Which solvable potential comes closest to a Coulomb-plus-logarithmic potential for strangeonium?

In the continuum in three dimensions, H = −2∇² + V(r), in GeV and GeV⁻¹, for two quarks of mass 0.5, with V(r) = −0.1/r + 0.6 ln r. With n radial nodes, bound the levels (n = 0, ℓ = 0), (n = 1, ℓ = 0), (n = 0, ℓ = 2) and (n = 1, ℓ = 1) by pointwise comparison with solvable potentials. Errors, in brackets, are relative to the kinetic energy.

Bounds are rounded outwards (lower ones down, upper ones up). Errors and the gap come from the printed numbers.

Let U be V plus the centrifugal term. If U − W ≥ c everywhere, min–max puts each level above c plus W's level, and U − W ≤ c puts it below. Each c is proved in interval arithmetic, for rounded parameters. Only some of the forms tried are listed. On each side the last is the best, leaving aside any that barely improves on a simpler one. Errors are measured from the middle of the node count's interval.

For n = 0, ℓ = 0, U = −0.1/r + 0.6 ln r, and a validated node count gives 0.9493 < E < 0.9494, with a kinetic energy near 0.320.
- The Coulomb form, W = 2[s(s − 1)/r² − b/r], has the level 2[−b²/(2n + 2s)²]. With s = 1 and b = 0.795: W = −1.59/r and U − W ≥ 1.1457, tightest at r ≈ 2.5. Adding 2[−(0.795/2)²] ≈ −0.3160 gives E ≥ 0.829 (38%).
- The Pöschl–Teller form, W = 2[α²s(s − 1)/sinh²(αr) − α²b(b + 1) sech²(αr)], has the level 2[−α²(b − s − 2n)²] if b > s + 2n. With α = 0.32, s = 0.85 and b = 1.82: W = −0.026112/sinh²(0.32r) − 1.05111552 sech²(0.32r) and U − W ≥ 1.096, tightest at r ≈ 1.0 and 4.1. Adding 2[−(0.32·0.97)²] ≈ −0.1927 gives E ≥ 0.903 (14%).
- From below, the search found no gain from moving s away from 1 in the Coulomb form.
- The oscillator form, W = 2[s(s − 1)/r² + b²r²], has the level 2[b(4n + 2s + 1)]. With s = 1 and b = 0.104: W = 0.021632r² and U − W ≤ 0.4624, tightest at r ≈ 3.8. Adding 2[0.104·3] ≈ 0.6240 gives E ≤ 1.087 (43%).
- The trigonometric Rosen–Morse form, W = 2[s(s − 1)α²/sin²(αr) − bα cot(αr)], has the level 2[−b²/(2n + 2s)² + α²(n + s)²] inside a wall at π/α. With α = 0.27, s = 1.24 and b = 0.876: W = 0.04339008/sin²(0.27r) − 0.47304 cot(0.27r) and U − W ≤ 1.007, tightest at r ≈ 1.2 and 4.7. Adding 2[0.3348² − (0.876/2.48)²] ≈ −0.0254 gives E ≤ 0.982 (10%).
- From above, the search found no gain from moving s away from 1 in the oscillator form.
The gap is 25%. This is how far the two best curves lie from U:
r | 0.81 | 1.8 | 3.2 | 5.2 | 7.7
probability inside r | 2% | 16% | 49% | 84% | 98%
Pöschl–Teller, below | 0.0177 | 0.0388 | 0.0139 | 0.0185 | 0.1465
trigonometric Rosen–Morse, above | 0.0503 | 0.0133 | 0.0114 | 0.0020 | 0.1156

For n = 1, ℓ = 0, U = −0.1/r + 0.6 ln r, and a validated node count gives 1.4501 < E < 1.4502, with a kinetic energy near 0.310.
- Coulomb, with s = 1 and b = 1.58: W = −3.16/r and U − W ≥ 1.5775, tightest at r ≈ 5.1. Adding 2[−(1.58/4)²] ≈ −0.3121 gives E ≥ 1.265 (60%).
- Pöschl–Teller, with α = 0.18, s = 0.79 and b = 4.03: W = −0.01075032/sinh²(0.18r) − 1.31355432 sech²(0.18r) and U − W ≥ 1.499, tightest at r ≈ 1.0 and 8.7. Adding 2[−(0.18·1.24)²] ≈ −0.0996 gives E ≥ 1.399 (17%).
- Oscillator, with s = 1 and b = 0.0437: W = 0.00381938r² and U − W ≤ 0.9979, tightest at r ≈ 8.9. Adding 2[0.0437·7] ≈ 0.6118 gives E ≤ 1.610 (52%).
- Trigonometric Rosen–Morse, with α = 0.15, s = 1.45 and b = 1.36: W = 0.0293625/sin²(0.15r) − 0.408 cot(0.15r) and U − W ≤ 1.371, tightest at r ≈ 1.5 and 10. Adding 2[0.3675² − (1.36/4.9)²] ≈ 0.11604 gives E ≤ 1.488 (12%).

For n = 0, ℓ = 2, U = −0.1/r + 0.6 ln r + 12/r², and a validated node count gives 1.55631 < E < 1.55632, with a kinetic energy near 0.306.
- Coulomb, with s = 3 and b = 2.36: W = 12/r² − 4.72/r and U − W ≥ 1.8247, tightest at r ≈ 7.7. Adding 2[−(2.36/6)²] ≈ −0.3094 gives E ≥ 1.515 (14%).
- Pöschl–Teller, with α = 0.097, s = 2.53 and b = 6.14: W = 0.0728425962/sinh²(0.097r) − 0.8249735928 sech²(0.097r) and U − W ≥ 1.79665, tightest at r ≈ 5.2 and 11. Adding 2[−(0.097·3.61)²] ≈ −0.24524 gives E ≥ 1.5514 (1.6%).
- Oscillator, with s = 3 and b = 0.044: W = 12/r² + 0.003872r² and U − W ≤ 0.9937, tightest at r ≈ 8.9. Adding 2[0.044·7] ≈ 0.6160 gives E ≤ 1.610 (18%).
- Trigonometric Rosen–Morse, with α = 0.089, s = 3.65 and b = 2.79: W = 0.153231745/sin²(0.089r) − 0.49662 cot(0.089r) and U − W ≤ 1.64044, tightest at r ≈ 5.4 and 11. Adding 2[0.32485² − (2.79/7.3)²] ≈ −0.08109 gives E ≤ 1.5594 (1.0%).

For n = 1, ℓ = 1, U = −0.1/r + 0.6 ln r + 4/r², and a validated node count gives 1.6389 < E < 1.6390, with a kinetic energy near 0.306.
- Coulomb, with s = 2 and b = 2.35: W = 4/r² − 4.7/r and U − W ≥ 1.8221, tightest at r ≈ 7.7. Adding 2[−(2.35/6)²] ≈ −0.3068 gives E ≥ 1.515 (41%).
- Pöschl–Teller, with α = 0.11, s = 1.65 and b = 6.01: W = 0.0259545/sinh²(0.11r) − 1.01954842 sech²(0.11r) and U − W ≥ 1.7553, tightest at r ≈ 2.8 and 12. Adding 2[−(0.11·2.36)²] ≈ −0.1348 gives E ≥ 1.620 (6.2%).
- Oscillator, with s = 2 and b = 0.0338: W = 4/r² + 0.00228488r² and U − W ≤ 1.1546, tightest at r ≈ 12. Adding 2[0.0338·9] ≈ 0.6084 gives E ≤ 1.763 (41%).
- Trigonometric Rosen–Morse, with α = 0.098, s = 2.61 and b = 2.31: W = 0.0807139368/sin²(0.098r) − 0.45276 cot(0.098r) and U − W ≤ 1.6053, tightest at r ≈ 3.2 and 13. Adding 2[0.35378² − (2.31/7.22)²] ≈ 0.0456 gives E ≤ 1.651 (3.9%).

By these comparisons, the step from (n = 1, ℓ = 0) up to (n = 0, ℓ = 2) is between 0.063 and 0.161, which proves their order.